The best order of 7 unequal ions on a ring

7 classical particles move on a circle of radius 1: 3 of kind A (charge q = 2), 2 of kind B (charge q = 4) and 2 of kind C (charge q = 9). A pair at chord distance r adds qq′/r. Find the order in the ground state, and enclose its energy E₀.

Bounds, including the cost of other orders, are rounded outwards (lower ones down, upper ones up), and the closest rival's energy down and its slack up. Percentages come from the printed bounds.

Clusters first. Each pair is best off diametrically opposite, which gives AA 3 × 2, AB 6 × 4, AC 6 × 9, BB 1 × 8, BC 4 × 18, CC 1 × 40.5. So E₀ ≥ 204.5. The sum of a triple's three such pair energies has the minimum (certified as below) AAA 6.928 (×1), AAB 11.437 (×6), AAC 22.265 (×6), ABB 18.276 (×3), ABC 34.671 (×12), ACC 64.564 (×3), BBC 50.162 (×2), BCC 87.046 (×2). Each pair lies in 5 triples, and dividing the total by 5 gives E₀ ≥ 229.62. The 35 clusters of 4, divided by 10, give 249.61. The 21 clusters of 5, divided by 10, give 266.80.

In a fixed cyclic order a pair's angle θ stays between 0 and 2π, and with r = 2 sin(θ/2) its energy has a second derivative of at least (1/8)qq′. Under shifts δ with Σqδ = 0, the pairs' Taylor terms ½ × (1/8)qq′(δ − δ′)² add up to 2Σqδ², as Σq = 32. So trial angles with net torques G (per radian) bound their whole order by E ≥ E_trial − Σ (1/8)G²/q. Take ABACABC at 0, 40.7, 81.4, 137.6, 194.2, 235.8, 303.7 degrees. For each later particle, a row gives the distance, the pair energy and the torque on that particle, each calculated from the angles.
A₁ | 0.696, 11.50238, 15.506 | 1.304, 3.06702, 1.783 | 1.865, 9.6533, 1.872 | 1.985, 2.01545, −0.126 | 1.768, 4.52609, −1.198 | 0.944, 19.07663, −17.826
B₂ | 0.696, 11.50238, 15.506 | 1.497, 24.05204, 10.658 | 1.947, 4.1094, 0.484 | 1.983, 8.06996, −0.535 | 1.498, 24.03346, −10.632
A₃ | 0.942, 19.1078, 17.893 | 1.666, 2.40119, 0.798 | 1.95, 4.10194, 0.466 | 1.865, 9.65004, −1.867
C₄ | 0.948, 18.98381, 17.628 | 1.512, 23.81414, 10.314 | 1.985, 40.79979, 2.487
A₅ | 0.71, 11.26421, 14.827 | 1.633, 11.02075, 3.894
B₆ | 1.117, 32.23096, 23.937
particle | G | slack
A₁ | −0.011 | 7.56×10⁻⁶
B₂ | 0.025 | 1.95×10⁻⁵
A₃ | −0.001 | 6.25×10⁻⁸
C₄ | −0.006 | 5.00×10⁻⁷
A₅ | 0.063 | 0.000248
B₆ | −0.063 | 0.000124
C₇ | −0.007 | 6.81×10⁻⁷
The rows' pair energies sum to 49.84087 + 71.76724 + 35.26097 + 83.59774 + 22.28496 + 32.23096. The minimum for ABACABC is therefore in [294.98233, 294.98274].

trial for ABACABC | lower | upper | gap/E₀
equal spacing | 250 | 301 | 17%
equilibrium rounded to 5° | 293.5 | 295.3 | 0.61%
equilibrium rounded to 1° | 294.82 | 295.00 | 0.061%
equilibrium rounded to 0.1° | 294.98233 | 294.98274 | 0.00014%
Measured from the final upper bound, the cluster bounds leave 31%, 22%, 15% and 9.6%.

The closest rival, ABBACAC, taken at 0, 40.7, 89.9, 130.6, 186.9, 245.3, 303.7, has the torques 0.011, −0.098, 0.098, −0.011, −0.087, 0, 0.087, so it can't go below its energy less its slack, 295.0102 − 0.0009 = 295.0093. Certifying all 18 orders (up to rotation and reflection) at their equilibria, in interval arithmetic, took 0.04 s. The table has the lowest 14 and the highest two.
rank | order | spacings, each to the nearest degree | E, at least
1 | ABACABC | 41, 41, 56, 57, 42, 68, 56 | 294.98270
2 | ABBACAC | 41, 49, 41, 56, 58, 58, 56 | 295.0101
3 | AACABBC | 33, 56, 56, 41, 50, 68, 56 | 295.0451
4 | AACBABC | 33, 56, 67, 40, 40, 67, 56 | 295.273
5 | ABABCAC | 40, 39, 40, 67, 59, 58, 56 | 295.294
6 | AABCABC | 31, 40, 67, 57, 42, 68, 55 | 295.312
7 | AABCBAC | 31, 40, 67, 68, 42, 57, 55 | 295.318
8 | AABBCAC | 31, 39, 50, 68, 59, 58, 55 | 295.396
9 | AAACBBC | 31, 31, 55, 68, 51, 68, 55 | 295.445
10 | AABACBC | 31, 39, 40, 56, 69, 69, 55 | 295.548
11 | AABCACB | 30, 39, 67, 59, 59, 67, 39 | 295.723
12 | AAABCBC | 31, 30, 39, 67, 69, 69, 55 | 295.99
13 | ABABACC | 40, 39, 39, 40, 56, 89, 56 | 296.12
14 | AABBACC | 31, 39, 49, 41, 56, 89, 55 | 296.17
17 | AAABBCC | 30, 30, 38, 49, 68, 89, 55 | 296.71
18 | AAABCCB | 30, 30, 39, 67, 89, 67, 39 | 297.10
The first equilibrium's energy is at most 294.98271. So 294.98270 ≤ E₀ ≤ 294.98271, and the ground state is ABACABC. Any inequivalent order costs at least 0.027 more, about 0.0092% of E₀.